A stack of four layers of electrons and holes

Fermions with the Coulomb interaction fill parallel planes, each with density 1/(πr_s²) and a neutralizing background in that plane, with no tunnelling. In Hartree units, we bound the ground-state energy per particle, ε, for d = 6, 20 and 50.

Layer | Height z | Charge | r_s | Flavours | Principal masses
1 | 0 | −1 | 30 | 1 | 1
2 | d | −1 | 30 | 2 | 1, 2
3 | 2d | 1 | 30 | 1 | 1, 9
4 | 4d | −1 | 30 | 6 | 1, 4

Bounds on ε are rounded outwards (lower ones down, upper ones up). Gaps and the trial's gain come from the printed numbers.

A layer with ν flavours has kinetic energy at least t = 1/(ν m r_s²), and its Fermi sea has the exchange energy −8/(3π√ν r_s), with m the masses' geometric mean and exchange reduced by the ellipse. From above, each layer is independently a sea, a polarized sea or a crystal (a polarized determinant of Gaussians on a triangular lattice). Let x be its share of the particles.

Layer | Share x | t | Exchange | Best state | Kinetic | Potential
1 | 1/4 | 0.00111 | −0.0283 | crystal | 0.00308 | −0.03426
2 | 1/4 | 0.000393 | −0.0199 | crystal | 0.00273 | −0.03470
3 | 1/4 | 0.000370 | −0.0263 | crystal | 0.00202 | −0.03470
4 | 1/4 | 0.0000926 | −0.0112 | crystal | 0.00228 | −0.03470
So Σxt = 0.00049 and ε ≤ −0.0320.

From below (Onsager, Lieb–Narnhofer), smear each charge of layer i, and its background, over a ball of radius Rᵢ, and let zᵢⱼ be the layers' distances. By Newton's theorem that can only lower repulsion, and leaves attraction alone if Rᵢ + Rⱼ ≤ zᵢⱼ. The smeared energy is positive, once the self-energies 3x/(5R) are added. A sheet's potential is −2πn|z|, so unsmearing the backgrounds costs xᵢ⟨|zᵢⱼ + h − h′| − zᵢⱼ⟩/r_s,j² for each ordered pair of layers, h and h′ being heights in their balls. Within a layer that's 18xR/(35r_s²). For hollow shells 3/5 and 18/35 become 1/2 and 2/3.

d = 6 | 1 | 2 | 3 | 4
R | 9.1 | 3.1 | 2.9 | 9.1
R/r_s | 0.30 | 0.10 | 0.097 | 0.30
self-energy | 0.01648 | 0.04839 | 0.05172 | 0.01648
own background | 0.00130 | 0.00044 | 0.00041 | 0.00130
Opposite charges about touch for 1–3 (9.1 + 2.9 ≤ 12), 2–3 (3.1 + 2.9 ≤ 6) and 3–4 (2.9 + 9.1 ≤ 12). The overlap 1–2 (9.1 + 3.1 > 6) costs 0.00014. So ε ≥ 0.00049 − 0.13307 − 0.00345 − 0.00014, which certifies −0.1362.

d = 20 | 1 | 2 | 3 | 4
R | 27.6 | 10 | 10 | 30
R/r_s | 0.92 | 0.33 | 0.33 | 1.0
self-energy | 0.00543 | 0.01500 | 0.01500 | 0.00500
own background | 0.00394 | 0.00143 | 0.00143 | 0.00429
Opposite charges about touch for 2–3 (10 + 10 ≤ 20) and 3–4 (10 + 30 ≤ 40). The overlap 1–2 (27.6 + 10 > 20) costs 0.00029. So ε ≥ 0.00049 − 0.04043 − 0.01109 − 0.00029, which certifies −0.0514.

d = 50 | 1 | 2 | 3 | 4
R | 32 | 25 | 25 | 32
R/r_s | 1.1 | 0.83 | 0.83 | 1.1
self-energy | 0.00469 | 0.00600 | 0.00600 | 0.00469
own background | 0.00457 | 0.00357 | 0.00357 | 0.00457
Opposite charges about touch for 2–3 (25 + 25 ≤ 50). The overlap 1–2 costs less than 0.00001. So ε ≥ 0.00049 − 0.02138 − 0.01628 − 0.00001, which certifies −0.0372.

ε ≥ | d = 6 | d = 20 | d = 50
equal shells | −0.1684 (R = 3) | −0.0570 (R = 10) | −0.0381 (R = 25)
unequal shells | −0.1153 | −0.0480 | −0.0381
unequal balls | −0.1362 | −0.0514 | −0.0372
best gap/0.0325, the trial's gain over Σxt | 256% | 49% | 16%